Ising model on the centred square lattice, with J₁, J₂′, J₃ and J₃′

The infinite centred square lattice consists of the integer points (x, y), of type A where x + y is even and B where it is odd, with metric R² = x² + y². Each site has a spin σ = ±1, and H = Σ J σᵢσⱼ, counting each pair once, with couplings labelled by symmetry class.

class | R² | example | pairs per site
1 | 1 | (0,0) to (1,0), A–B | 2
2′ | 2 | (1,0) to (0,1), B–B | 1
3 | 4 | (0,0) to (2,0), A–A | 1
3′ | 4 | (−1,0) to (1,0), B–B | 1

Bound the ground-state energy per site, E₀, for (J₁, J₂′, J₃, J₃′) = (−5, 3, 2, 1), (4, 3, −3, 2), (3, 2, 1, 1), (3, 2, 2, 2) and (3, 3, 3, 1).

With spatial averages C = ⟨σᵢσⱼ⟩, the energy per site is E = 2J₁C₁ + J₂′C₂′ + J₃C₃ + J₃′C₃′. An inequality that holds in every state of a small cluster can be averaged over all the cluster's symmetry images. That makes it a linear constraint on these moments in any configuration, periodic or not. Below, a, b, c, … are the values on a cluster's sites, in order, and brackets give the classes of their pairs. Each step adds a constraint that the last optimum violates, and minimizes E again. The steps were picked from a wider search, with the final certificate known.

For (−5, 3, 2, 1), E = −10C₁ + 3C₂′ + 2C₃ + C₃′. Term by term, E ≥ −16 at the moments (C₁, C₂′, C₃, C₃′) = (1, −1, −1, −1).
On the right triangle a (0,0), b (1,0), c (0,1) [ab, ac in class 1; bc in 2′], ⟨(b+c−a)²⟩ = 3 − 4C₁ + 2C₂′ ≥ 1, as the sum is odd, so L₁ = 1 − 2C₁ + C₂′ ≥ 0. It was −2 at the last optimum; now linear programming gives E ≥ −10 at (1, 1, −1, −1).
On the straight row a (0,0), b (1,0), c (2,0) [ab, bc in 1; ac in 3], (a−b+c)² ≥ 1 gives L₂ = 1 − 2C₁ + C₃ ≥ 0. It was −2; now E ≥ −6 at (1, 1, 1, −1).
On (−1,0), (0,0), (1,0) [ab, bc in 1; ac in 3′], (a−b+c)² ≥ 1 gives L₃ = 1 − 2C₁ + C₃′ ≥ 0. It was −2, but (0, −1, −1, −1) still reaches −6.
On (−1,0), (1,0), (0,1) [ac, bc in 2′; ab in 3′], (a+b+c)² ≥ 1 gives L₄ = 1 + 2C₂′ + C₃′ ≥ 0. It was −2; now E ≥ −16/3 at (1/3, −1/3, −1/3, −1/3).
On the centred square a (0,−1), b (−1,0), c (0,0), d (1,0), e (0,1) [ac, bc, cd, ce in 1; ab, ad, be, de in 2′; ae, bd in 3′], ⟨(a+b−c+d+e)²⟩ = 5 − 8C₁ + 8C₂′ + 4C₃′ ≥ 1, so L₅ = 1 − 2C₁ + 2C₂′ + C₃′ ≥ 0. It was −2/3; now E ≥ −5 at (1/2, 0, 0, 0).
The certificate is E + 5 = 2L₁ + 2L₂ + (1/2)L₃ + (1/2)L₅, in which no term is negative. From above, a search of periodic cells suggests σ = −1 only where y ≡ 0, 1 mod 4 (8-site cell). Per cell 4 of 16, 4 of 8, 4 of 8 and 4 of 8 pairs are antiparallel, which matches the optimum, so E₀ = −5.
Relative to the ordering energy (a uniformly random configuration’s energy minus this one’s), 5, the gap went 220%, 100%, 20%, 20%, 6.7%, 0, and dropping one constraint reopens it to 40% (L₁), 60% (L₂), 20% (L₃) or 6.7% (L₅). For general couplings the multipliers are −J₁ − J₃ − J₃′ on L₁, J₃ on L₂, (J₃′ − J₁ − J₂′ − J₃)/2 on L₃ and (J₁ + J₂′ + J₃ + J₃′)/2 on L₅. Varying J₃′ alone, the proof holds for 0 ≤ J₃′ ≤ 3. Below 0 the structure is beaten by σ = +1 everywhere, with moments (1, 1, 1, 1). Above 3 it is beaten by σ = −1 only where x − y ≡ 0, 3 mod 4 (4-site cell), with moments (0, 0, −1, −1).

For (4, 3, −3, 2), E = 8C₁ + 3C₂′ − 3C₃ + 2C₃′. With L₁ to L₅, E ≥ −13 at (−1, 0, 1, −1).
On the sites of L₁, (a+b+c)² ≥ 1 gives L₆ = 1 + 2C₁ + C₂′ ≥ 0. It was −1; now E ≥ −10 at (−1, 1, 1, −1).
On the sites of L₃, (a+b+c)² ≥ 1 gives L₇ = 1 + 2C₁ + C₃′ ≥ 0. It was −2; now E ≥ −22/3 at (−1/3, −1/3, 1, −1/3).
On the sites of L₅, ⟨(a+b+c+d+e)²⟩ = 5 + 8C₁ + 8C₂′ + 4C₃′ ≥ 1, so L₈ = 1 + 2C₁ + 2C₂′ + C₃′ ≥ 0. It was −2/3; now E ≥ −7 at (−1/2, 0, 1, 0).
The certificate is E + 7 = 2L₆ + (3/2)L₇ + (1/2)L₈ + 3(1 − C₃). Take σ = −1 only at (1,0), (1,2), (0,3), with periods (2,2), (2,−2) (8-site 2×2 cell). Per cell 12 of 16, 4 of 8, 0 of 8 and 4 of 8 pairs are antiparallel, which matches the optimum, so E₀ = −7.
Relative to the ordering energy, 7, the gap went 86%, 43%, 4.8%, 0, and dropping one constraint reopens it to 29% (L₆), 43% (L₇) or 4.8% (L₈). As C₂′ = −(1/2)L₇ + (1/2)L₈, any configuration within ε of E₀ has −(1/3)ε ≤ C₂′ ≤ ε.

For (3, 2, 1, 1), E = 6C₁ + 2C₂′ + C₃ + C₃′. With L₁ to L₈, E ≥ −4 at (−1, 1, −1, 1).
On the sites of L₂, (a+b+c)² ≥ 1 gives L₉ = 1 + 2C₁ + C₃ ≥ 0. It was −2; now E ≥ −3 at (−1/2, 0, 0, 0).
The certificate is E + 3 = L₆ + (1/2)L₇ + (1/2)L₈ + L₉. Take σ = −1 only where 2x + y ≡ 0, 1 mod 4 (8-site cell). Per cell 12 of 16, 4 of 8, 4 of 8 and 4 of 8 pairs are antiparallel, which matches the optimum, so E₀ = −3.
Relative to the ordering energy, 3, the gap went 33%, 0, and dropping one constraint reopens it to 33% (L₆), 33% (L₇), 11% (L₈) or 33% (L₉). For general couplings the multipliers are J₁ − J₃ − J₃′ on L₆, (J₁ − J₂′ − J₃ + J₃′)/2 on L₇, (J₂′ + J₃ + J₃′ − J₁)/2 on L₈ and J₃ on L₉. Varying J₃ alone, the proof holds for 0 ≤ J₃ ≤ 2. Below 0 the structure is beaten by σ = +1 on type A and σ = −1 on type B, with moments (−1, 1, 1, 1). Above 2 it is beaten by σ = −1 only where x − y ≡ 0, 3 mod 4 (4-site cell), with moments (0, 0, −1, −1).

For (3, 2, 2, 2), E = 6C₁ + 2C₂′ + 2C₃ + 2C₃′. With L₁ to L₉, E ≥ −4 at (0, 0, −1, −1).
The certificate is E + 4 = L₇ + L₈ + L₉ + (1 + C₃). Take σ = −1 only where x − y ≡ 0, 3 mod 4 (4-site cell). Per cell 4 of 8, 2 of 4, 4 of 4 and 4 of 4 pairs are antiparallel, which matches the optimum, so E₀ = −4.
Relative to the ordering energy, 4, dropping one constraint reopens the gap to 25% (L₉). Dropping just L₇ or L₈ costs nothing. The simpler choice of σ = +1 on type A and σ = −1 on type B has moments (−1, 1, 1, 1), so the certificate's nonzero terms are L₈ = 2 and 1 + C₃ = 2, and it lies 2 + 2 = 4 above the lower bound.

For (3, 3, 3, 1), E = 6C₁ + 3C₂′ + 3C₃ + C₃′. With L₁ to L₉, E ≥ −5 at (0, −1, −1, 1).
The certificate is E + 5 = (3/2)L₈ + (3/2)L₉ + (3/2)(1 + C₃) + (1/2)(1 − C₃′). Take σ = −1 only at (0,0), (1,0), (1,1), (1,2), with periods (2,2), (2,−2) (8-site 2×2 cell). Per cell 8 of 16, 8 of 8, 8 of 8 and 0 of 8 pairs are antiparallel, which matches the optimum, so E₀ = −5.
Relative to the ordering energy, 5, dropping one constraint reopens the gap to 20% (L₉). Dropping just L₈ costs nothing. As C₁ = (1/2)L₉ − (1/2)(1 + C₃), any configuration within ε of E₀ has −(1/3)ε ≤ C₁ ≤ (1/3)ε.

The searches whose results were kept took 0.5 s.